Weighted Anderson clusters for the spin-(1, ½, ½, ½) Heisenberg dimer–plaquette chain

Each cell n ∈ ℤ has spins aₙ, bₙ, cₙ and dₙ of lengths 1, ½, ½ and ½ (ħ = 1), and

H = Σₙ [aₙ·bₙ + aₙ·cₙ + bₙ·dₙ + cₙ·dₙ + 1.5 bₙ·cₙ + 0.5 dₙ·aₙ₊₁].

Bound the ground-state energy per cell, e, by sharing each coupling among its copies in a finite cluster, equally and then optimally.

Gaps come from the printed, rounded bounds.

If the translates of K add up to H, then e is at least K's lowest level. All bounds are verified and rounded outwards. On the consecutive sites a₁, b₁, c₁, d₁, a₂ (written a₁…a₂), equal shares give

K = a₁·b₁ + a₁·c₁ + b₁·d₁ + c₁·d₁ + (3/2) b₁·c₁ + (1/2) d₁·a₂.

The sectors of K begin at −2.465 for total spin ½ (6 multiplets), −2.049 for 3/2 (7), −0.875 for 5/2 (4) and 2.125 for 7/2 (1). So e ≥ −2.465.

On d₁…a₃, equal shares give

K = a₂·b₂ + a₂·c₂ + b₂·d₂ + c₂·d₂ + (3/2) b₂·c₂ + (1/4) (d₁·a₂ + d₂·a₃).

The sectors of K begin at −2.225 for total spin 0 (6 multiplets), −2.3994 for 1 (13), −2.014 for 2 (11), −0.875 for 3 (5) and 2.125 for 4 (1). So e ≥ −2.400.

The lowest multiplet has ⟨d₁·a₂⟩ = −0.75 and ⟨d₂·a₃⟩ = −0.46. To first order, moving part of a positive coupling to a copy with a higher mean raises the level. Optimizing and rounding gives

K = a₂·b₂ + a₂·c₂ + b₂·d₂ + c₂·d₂ + 1.5 b₂·c₂ + 0.2 d₁·a₂ + 0.3 d₂·a₃.

The sectors of K begin at −2.269 for total spin 0, −2.391 for 1, −2.015 for 2, −0.875 for 3 and 2.125 for 4. So e ≥ −2.391.

Matrix-product states of bond dimension χ give e ≤ −2.088 (χ = 2), −2.296 (χ = 4), −2.318 (χ = 8) and −2.321 (χ = 16 to 48). For 11 of the 26 clusters tried, picked by their results, the table has the lower bound with equal shares, that level's total spin, and the bound with optimized shares. A gap is the distance to −2.321 as a fraction of |e| ≈ 2.321.

cluster | spins | states | equal shares | total spin | gap | optimized | gap | time
a₁…a₂ | 5 | 72 | −2.465 | ½ | 6.2% | −2.465 | 6.2% | 0.01 s
d₁…a₃ | 6 | 144 | −2.400 | 1 | 3.4% | −2.391 | 3.0% | 0.02 s
c₁…a₃ | 7 | 288 | −2.551 | ½ | 9.9% | −2.391 | 3.0% | 0.04 s
d₁…c₃ | 8 | 576 | −2.595 | 0 | 12% | −2.391 | 3.0% | 0.06 s
b₁…b₃ | 9 | 1152 | −2.875 | ½ | 24% | −2.384 | 2.7% | 0.1 s
c₁…c₃ | 9 | 1152 | −2.610 | ½ | 12% | −2.382 | 2.6% | 0.08 s
d₁…d₃ | 9 | 1152 | −2.402 | ½ | 3.5% | −2.362 | 1.8% | 0.06 s
a₁…a₃ | 9 | 1728 | −2.369 | 1 | 2.1% | −2.355 | 1.5% | 0.06 s
d₁…a₄ | 10 | 3456 | −2.399 | ½ | 3.4% | −2.354 | 1.4% | 0.2 s
c₁…a₄ | 11 | 6912 | −2.446 | 1 | 5.4% | −2.352 | 1.3% | 0.3 s
d₁…c₄ | 12 | 13824 | −2.457 | ½ | 5.9% | −2.349 | 1.2% | 0.8 s

So −2.349 ≤ e ≤ −2.321. The lower bound comes from the row d₁…c₄, whose shares are listed below. The cluster b₁…b₃, which cuts a₁·b₁, a₁·c₁ on the left and a₃·c₃, b₃·d₃, b₃·c₃ on the right, leaves an optimized gap of 0.063, which is 1.9 times the 0.034 of a₁…a₃, which cuts d₀·a₁ on the left and a₃·b₃, a₃·c₃ on the right. On a₁…a₃ optimizing gains 0.014. With the rest kept equal, reweighting aₙ·bₙ, aₙ·cₙ, bₙ·dₙ and cₙ·dₙ alone recovers 44% of the unrounded gain; bₙ·cₙ alone, under 0.1%; dₙ·aₙ₊₁ alone, 20% (separate gains need not add up).

On d₁…c₄, the rounded shares below, listed from left to right, prove e ≥ −2.349. At the optimum, some state of the lowest level gives all copies of a term one mean. The means are uncertified.

term | copies' means at equal shares | new shares | common mean at the optimum | trial state
aₙ·bₙ | −0.76, −0.78, −0.98 | 0.35, 0.61, 0.04 | −0.845 | −0.841
aₙ·cₙ | −0.76, −0.78, −0.98 | 0.35, 0.61, 0.04 | −0.845 | −0.841
bₙ·dₙ | −0.45, −0.45 | 0.48, 0.52 | −0.383 | −0.381
cₙ·dₙ | −0.45, −0.45 | 0.48, 0.52 | −0.383 | −0.381
bₙ·cₙ | 0.25, 0.25, 0.25 | 0.81, 0.64, 0.05 | 0.250 | 0.250
dₙ·aₙ₊₁ | −0.91, −0.32, −0.24 | 0.04, 0.31, 0.15 | −0.535 | −0.503

Periodic rings have the uncertified energies per cell −2.3906 for 2 cells (below [−2.349, −2.321]) and −2.2629 for 3 (above).

With coupling J on dₙ·aₙ₊₁, the cluster d₁…a₃ has these rounded best shares. The upper bounds use χ ≤ 16.

J | equal-share bound | shares of dₙ·aₙ₊₁ | e ≥ | e ≤
0.25 | −2.256 | 0.1, 0.15 | −2.251 | −2.208
0.75 | −2.557 | 0.3, 0.45 | −2.547 | −2.458
1 | −2.727 | 0.4, 0.6 | −2.716 | −2.617
1.5 | −3.099 | 0.6, 0.9 | −3.088 | −2.981